Proving Temple's hypothesis for ¹Σ⁺, ³Σ⁺ and ³Π in LiHeH⁴⁺ (line with spacings R and 3R/2, R = 1.25 bohr)

Two electrons move in the continuum around fixed nuclei: Li, He and H lie on a line in that order, with spacings R and 3R/2, where R = 1.25. In atomic units Ĥ = h₁ + h₂ + 1/r₁₂, with h = −∇²/2 − 3/r_Li − 2/r_He − 1/r_H. Energies omit the nuclear repulsion, 6/1.25 + 2/1.875 + 3/3.125 ≈ 6.827. The point group is C∞v, of whose rotations about the z axis only multiples of 45° are used to sort the states. In each of the sectors ¹Σ⁺ (totally symmetric), ³Σ⁺ and ³Π (transforming like x), the levels are E₀ ≤ E₁ ≤ …, with each multiplet counted once. How much repulsion must a bound on E₁ keep for Temple's inequality to bound E₀?

Bounds are rounded outwards (lower ones and ρ down, upper ones up). Gaps and widths come from the printed numbers, and the gaps are rounded up.

For a normalized ψ of K symmetrized correlated Gaussians, λ = ⟨Ĥ⟩ is an upper bound and r = (Ĥ − λ)ψ is the residual. If λ < ρ ≤ E₁, then (Ĥ − E₀)(Ĥ − ρ) ≥ 0, which gives Temple's E₀ ≥ λ − ‖r‖²/(ρ − λ). Even with half its kinetic energy, h is certified to stay above −12.1. So with T the electrons' kinetic energy and any s > 0, Ĥ + c ≥ (T + s)/2 for c = 24.2 + s/2. Dividing the product by Ĥ + c discounts the residual's short wavelengths, and gives the weighted bound E₀ ≥ λ − μ(ρ + c)/(ρ − λ) for a certified μ ≥ 2⟨r|(T + s)⁻¹|r⟩. Both norms are rounded up far enough to cover the rounding of λ.

The states of h below −0.84 are counted by the eigenvalues above 1 of its Birman–Schwinger kernel. Expanding that in 1950 Sturmians, with a bound on the rest, shows that eigenvalue number 31 is at most 0.977, so there are only 30: 10×σ + 6×π + 3×δ + φ. Gaussian orbitals |i⟩ approximate those, and 3×σ + 2×π more, marked °, allow for correlation. Bounds on their residuals prove h ≥ Σ eᵢ|i⟩⟨i| − 0.84(1 − P), where P projects on all 37. These are the main ones used below, with their radius about the centre of charge, their mean inverse distance from each kind of centre (which shows where they sit) and their e:

orbital | √⟨r²⟩ | ⟨1/r_Li⟩ | ⟨1/r_He⟩ | ⟨1/r_H⟩ | e
1σ | 1.02 | 2.85 | 0.94 | 0.34 | −6.515
2σ | 0.881 | 1.08 | 2.09 | 0.51 | −4.535
1π | 1.48 | 0.86 | 0.78 | 0.37 | −2.779
3σ | 2.04 | 0.52 | 0.72 | 0.98 | −2.517
4σ | 2.1 | 0.81 | 0.54 | 0.44 | −2.280
5σ | 2.2 | 0.68 | 0.75 | 0.36 | −1.918
2π | 2.1 | 0.58 | 0.60 | 0.46 | −1.859
6σ | 2.7 | 0.53 | 0.57 | 0.74 | −1.480
3π | 3.1 | 0.44 | 0.45 | 0.30 | −1.452
4π | 3.2 | 0.39 | 0.39 | 0.43 | −1.192
5π | 4.0 | 0.34 | 0.34 | 0.28 | −1.055
10σ | 5.0 | 0.28 | 0.30 | 0.36 | −0.872
7π° | 2.2 | 1.26 | 0.81 | 0.36 | −0.411
13σ° | 2.1 | 1.90 | 1.09 | 0.48 | −0.230

Without repulsion a configuration has its bare energy, the sum of its e. A state with an electron outside P is only known to lie above −6.515 − 0.84 = −7.355, a ceiling on every bound from these orbitals. Bazley's projection restores part of the repulsion: by Cauchy–Schwarz, 1/r₁₂ is at least the operator that is (Q r₁₂ Q)⁻¹ on a set Q of configurations and 0 elsewhere, so that replacement lowers every level. A bound is set either by an eigenvalue of the matrix inside Q or by something left outside. Q starts from the lowest two configurations. Each later step adds the lowest one outside if that holds the bound down, and otherwise the one that gains most at that step. The first few give a certificate: with their bare energies D on a diagonal and a rounded matrix M ≥ Q r₁₂ Q, completing squares in D + M⁻¹ − x leaves as many negative ones as there are eigenvalues below x. That is done with the exact M⁻¹ and shown rounded, without terms under 0.0005, and rounding M and x can leave it a little below the table's row for the same configurations. The conclusions use each table's last row, and not these short certificates. Each table also shows how far below λ the two bounds on E₀ fall with that ρ, rounded up.

¹Σ⁺ has 13·14/2 (σ⊗σ) + 8·9/2 (π⊗π) + 3·4/2 (δ⊗δ) + 1·2/2 (φ⊗φ) = 134 configurations. With K = 256 (31 s), λ = −11.4531326, ‖r‖² = 0.323, s = 5, c = 26.7 and μ = 1.76×10⁻⁶.

added to Q | its bare energy | ρ set by | ρ | ρ − λ | Temple gap | weighted gap
nothing |  | 1σ 2σ | −11.050 | 0.4031326 | 0.802 | 0.0000684
(1σ)² | −6.515 − 6.515 = −13.030 | 1σ 2σ | −11.050 | 0.4031326 | 0.802 | 0.0000684
1σ 2σ | −6.515 − 4.535 = −11.050 | Q's matrix | −10.155 | 1.2981326 | 0.249 | 0.0000225
1σ 3σ | −6.515 − 2.517 = −9.032 | Q's matrix | −10.137 | 1.3161326 | 0.246 | 0.0000222
1σ 6σ | −6.515 − 1.480 = −7.995 | Q's matrix | −10.122 | 1.3311326 | 0.243 | 0.0000220
1σ 13σ° | −6.515 − 0.230 = −6.745 | Q's matrix | −10.102 | 1.3511326 | 0.240 | 0.0000217
1σ 10σ | −6.515 − 0.872 = −7.387 | Q's matrix | −10.091 | 1.3621326 | 0.238 | 0.0000215
all 134 |  | Q's matrix | −10.020 | 1.4331326 | 0.226 | 0.0000205

Dropping the repulsion already gives ρ > λ. For the first three, with x = −10.138:

rows of M | rows of M⁻¹, to four decimals | diagonal of D + M⁻¹ − x
0.782  −0.205  0.072 | 1.3383  0.2232  −0.0111 | −1.5537
−0.205  1.214  −0.309 | 0.2232  0.8882  0.1051 | −0.0238
0.072  −0.309  2.458 | −0.0111  0.1051  0.4204 | 1.5264

The quadratic form is about −1.554(v₁ − 0.144v₂ + 0.007v₃)² + 1.526(v₃ + 0.068v₂)² + 0.0012v₂². Outside Q nothing is below (2σ)² at −9.070, so E₁ ≥ −10.138, against the table's −10.137.

³Σ⁺ has 13·12/2 (σ⊗σ) + 8·7/2 (π⊗π) + 3·2/2 (δ⊗δ) = 109 configurations. With K = 256 (30 s), λ = −10.2808542, ‖r‖² = 0.300, s = 5, c = 26.7 and μ = 2.89×10⁻⁶.

added to Q | its bare energy | ρ set by | ρ | ρ − λ | Temple gap | weighted gap
nothing |  | 1σ 3σ | −9.032 | 1.2488542 | 0.241 | 0.0000409
1σ 2σ | −6.515 − 4.535 = −11.050 | 1σ 3σ | −9.032 | 1.2488542 | 0.241 | 0.0000409
1σ 3σ | −6.515 − 2.517 = −9.032 | 1σ 4σ | −8.795 | 1.4858542 | 0.202 | 0.0000349
1σ 4σ | −6.515 − 2.280 = −8.795 | Q's matrix | −8.624 | 1.6568542 | 0.182 | 0.0000316
1σ 6σ | −6.515 − 1.480 = −7.995 | Q's matrix | −8.613 | 1.6678542 | 0.180 | 0.0000314
1σ 5σ | −6.515 − 1.918 = −8.433 | Q's matrix | −8.610 | 1.6708542 | 0.180 | 0.0000313
1σ 13σ° | −6.515 − 0.230 = −6.745 | Q's matrix | −8.607 | 1.6738542 | 0.180 | 0.0000313
all 109 |  | Q's matrix | −8.589 | 1.6918542 | 0.178 | 0.0000310

Dropping the repulsion already gives ρ > λ. For the first three, with x = −8.625:

rows of M | rows of M⁻¹, to four decimals | diagonal of D + M⁻¹ − x
1.443  −0.248  0.072 | 0.7055  0.0684  −0.0153 | −1.7195
−0.248  2.489  −0.305 | 0.0684  0.4162  0.0624 | 0.0092
0.072  −0.305  1.955 | −0.0153  0.0624  0.5218 | 0.3518

The quadratic form is about −1.719(v₁ − 0.040v₂ + 0.009v₃)² + 0.352(v₃ + 0.176v₂)² + 0.0011v₂². Outside Q nothing is below 1σ 5σ at −8.433, so E₁ ≥ −8.625, against the table's −8.624.

³Π has 13·8 (σ⊗π) + 8·3 (π⊗δ) + 3·1 (δ⊗φ) = 131 configurations. With K = 256 (50 s), λ = −8.573607, ‖r‖² = 0.526, s = 5, c = 26.7 and μ = 2.68×10⁻⁵. This ψ also reaches ³Φ, which Bazley's bound puts above −7.355.

added to Q | its bare energy | ρ set by | ρ | ρ − λ | Temple gap | weighted gap
nothing |  | 1σ 2π | −8.374 | 0.199607 | 2.64 | 0.002461
1σ 1π | −6.515 − 2.779 = −9.294 | 1σ 2π | −8.374 | 0.199607 | 2.64 | 0.002461
1σ 2π | −6.515 − 1.859 = −8.374 | 1σ 3π | −7.967 | 0.606607 | 0.868 | 0.000828
1σ 3π | −6.515 − 1.452 = −7.967 | Q's matrix | −7.910 | 0.663607 | 0.793 | 0.000759
1σ 4π | −6.515 − 1.192 = −7.707 | Q's matrix | −7.903 | 0.670607 | 0.785 | 0.000752
1σ 7π° | −6.515 − 0.411 = −6.926 | Q's matrix | −7.895 | 0.678607 | 0.776 | 0.000743
1σ 5π | −6.515 − 1.055 = −7.570 | Q's matrix | −7.886 | 0.687607 | 0.765 | 0.000734
all 131 |  | Q's matrix | −7.876 | 0.697607 | 0.755 | 0.000724

Dropping the repulsion already gives ρ > λ. For the first three, with x = −7.911:

rows of M | rows of M⁻¹, to four decimals | diagonal of D + M⁻¹ − x
1.545  −0.253  −0.338 | 0.6742  0.0677  0.0723 | −0.7088
−0.253  2.230  0.271 | 0.0677  0.4604  −0.0352 | −0.0026
−0.338  0.271  2.897 | 0.0723  −0.0352  0.3569 | 0.3009

The quadratic form is about −0.709(v₁ − 0.096v₂ − 0.102v₃)² + 0.308(v₃ − 0.092v₂)² + 0.0013v₂². Outside Q nothing is below 1σ 4π at −7.707, so E₁ ≥ −7.911, against the table's −7.910.

Below, E₀ is enclosed by λ and the smallest gap. Separate Ritz calculations bound E₁ from above. The width of E₀'s enclosure is given relative to the ionization energy (the ion's ground energy, from a separate trial function, less this level's upper bound: −6.513 + 11.453 = 4.940 for ¹Σ⁺, −6.513 + 10.280 = 3.767 for ³Σ⁺, −6.513 + 8.573 = 2.060 for ³Π).

sector | leading configurations of E₀ → E₁ (uncertified) | E₀ | width | E₁ | E₁ − E₀
¹Σ⁺ | (1σ)² (93%) → 1σ 2σ (91%) | [−11.4531531, −11.4531326] | 0.00041% | [−10.02, −9.928] | [1.433, 1.526]
³Σ⁺ | 1σ 2σ (99%) → 1σ 3σ (93%) | [−10.2808852, −10.2808542] | 0.00082% | [−8.589, −8.579] | [1.691, 1.702]
³Π | 1σ 1π (96%) → 1σ 2π (91%) | [−8.574331, −8.573607] | 0.035% | [−7.876, −7.857] | [0.697, 0.718]

The second Ritz value of ψ's Gaussians, −8.572 in ³Σ⁺, is above E₁ and would be a false ρ. The lowest triplet is ³Σ⁺, as the same methods give ³Π ≥ −8.574331, ³Δ ≥ −7.668 and at least −7.355 in every other sector.